Temple and Schur bounds for Mn₅ as a square pyramid

Sites 1, 3, 4, 5 are Mn²⁺ (s = 5/2); site 2 is Mn³⁺ (s = 2). H = Σ J Sᵢ·Sⱼ over 8 bonds (model values, cm⁻¹):
J = 10 on 1–2, 2–3, 2–5
J = 4 on 4–5
J = 3 on 1–4, 3–4, 3–5
J = 2 on 1–5
Bound E(S), the lowest energy of total spin S, and find the ground state's spin.

Bounds are rounded outwards (lower ones down, upper ones up), and the squared elements w and the terms of Schur's sum are rounded up. Errors and differences come from the printed numbers.

With S(…) summing spins, H is H₀ = 2 S(1,3)·S₅ + 10 S(1,3,5)·S₂ + 3 S(1,2,3,5)·S₄ plus V = −3 S₂·S₄ + S₃·S₅ + S₄·S₅. If S(1,3), S(1,3,5) and S(1,2,3,5) have spins a, b and c, H₀ has Kambe's levels ε = −a(a+1) − 4 b(b+1) + 3.5 c(c+1) + 1.5 S(S+1) − 51.875. Piece by piece,
  S₅·S(3,4) ≥ −(5/2)×(5 + 1) = −15
  −3 S₂·S₄ ≥ −3×2×(5/2) = −15
So V ≥ −15 − 15 = −30.

By Weyl, a sector's nth level is at least its nth ε − 30; ρ is this bound for n = 2. Its first Kambe state has ⟨H⟩ = η ≥ E, where each bond of V adds J × projection factors × the dot product of the groups it joins. V's squared elements w to other states follow from 6j symbols, and only nonzero ones are listed. Temple gives E ≥ η − Σw/(ρ − η) if η < ρ. The Schur complement gives E ≥ L if L < ρ and Σ w/(ε − 30 − L) ≤ η − L.

S = 3, 105 multiplets: (a, b, c) = (5, 15/2, 11/2) at ε = −193.75, (5, 13/2, 9/2) at −172.25, (4, 13/2, 9/2) at −162.25, (5, 11/2, 7/2) at −151.75, …
  η = −193.75 − 3×(−4/13)×(−65/4) + 1×(1/2)×(25/2) + 1×(17/39)×(−65/4) = −2515/12, between −209.58334 and −209.58333, and ρ = −202.25.
  To (5, 13/2, 9/2) at −172.25: w < 2.5975
  To (5, 13/2, 11/2) at −133.75: w < 0.57721
  Temple: E ≥ −209.58334 − 3.17471/7.33333 ≥ −210.017.
  Schur: L = −209.934 works, as 2.5975/7.684 + 0.57721/46.184 ≤ 0.33805 + 0.0125 = 0.35055 ≤ 0.35066.

S = 2, 90 multiplets: (a, b, c) = (5, 13/2, 9/2) at ε = −181.25, (4, 13/2, 9/2) at −171.25, (5, 11/2, 7/2) at −160.75, (4, 11/2, 7/2) at −150.75, …
  η = −181.25 − 3×(−4/11)×(−55/4) + 1×(1/2)×5 + 1×(5/13)×(−55/4) = −5175/26, between −199.0385 and −199.0384, and ρ = −201.25.
  To (4, 13/2, 9/2) at −171.25: w = 75/16 = 4.6875
  To (5, 11/2, 7/2) at −160.75: w < 3.847
  To (5, 11/2, 9/2) at −129.25: w < 1.48
  Temple fails, as η ≥ ρ.
  Schur: L = −202.678 works, as 4.6875/1.428 + 3.847/11.928 + 1.48/43.428 ≤ 3.2826 + 0.3226 + 0.0341 = 3.6393 ≤ 3.6395.

S = 4, 105 multiplets: (a, b, c) = (5, 15/2, 11/2) at ε = −181.75, (5, 13/2, 9/2) at −160.25, (4, 13/2, 9/2) at −150.25, (5, 11/2, 7/2) at −139.75, …
  η = −181.75 − 3×(−4/13)×(−49/4) + 1×(1/2)×(25/2) + 1×(17/39)×(−49/4), between −192.14744 and −192.14743, and ρ = −190.25.
  To (5, 13/2, 9/2) at −160.25: w < 5.2526
  To (5, 15/2, 13/2) at −136.25: w = (−3×3 − 1)²×680/1521 < 44.708
  To (5, 13/2, 11/2) at −121.75: w < 0.32802
  To (5, 13/2, 13/2) at −76.25: w < 0.0018785
  Temple: E ≥ −192.14744 − 50.2904985/1.89743 ≥ −218.652, worse than Weyl's −211.75.
  Schur: L = −194.858 works, as 5.2526/4.608 + 44.708/28.608 + 0.32802/43.108 + 0.0018785/88.608 ≤ 1.13989 + 1.56278 + 0.00761 + 0.00003 = 2.71031 ≤ 2.71056.

Diagonalization certifies −209.694275 ≤ E(3) ≤ −209.694274. Errors from that upper end, relative to η − E ≈ −209.58333 + 209.694274 = 0.110944, with Schur and Ritz keeping the lowest Kambe states exactly:
  Weyl: ≥ −223.75 (12669%)
  Temple: ≥ −210.017 (291%)
  1 state: ≥ −209.934 (216%), ≤ −209.58333 (100%)
  2 states: ≥ −209.6963 (1.8%), ≤ −209.6912 (2.8%)
  3 states: ≥ −209.6957 (1.3%), ≤ −209.6918 (2.2%)
  5 states: ≥ −209.69512 (0.76%), ≤ −209.6926 (1.5%)
  9 states: ≥ −209.694282 (<0.01%), ≤ −209.694256 (0.016%)
Second-order perturbation theory, −209.58333 − 2.5975/21.5 − 0.57721/60 ≈ −209.714, is too low by 18% of η − E.

For other spins Weyl gives E(1) ≥ −196.75 from (5, 11/2, 7/2), E(5) ≥ −196.75 from (5, 15/2, 11/2), E(0) ≥ −180.25 from (5, 9/2, 5/2), and no less for the rest. So S = 3 is lowest, by between −202.678 + 209.694274 = 7.016274 and −199.0384 + 209.694275 = 10.655875 cm⁻¹.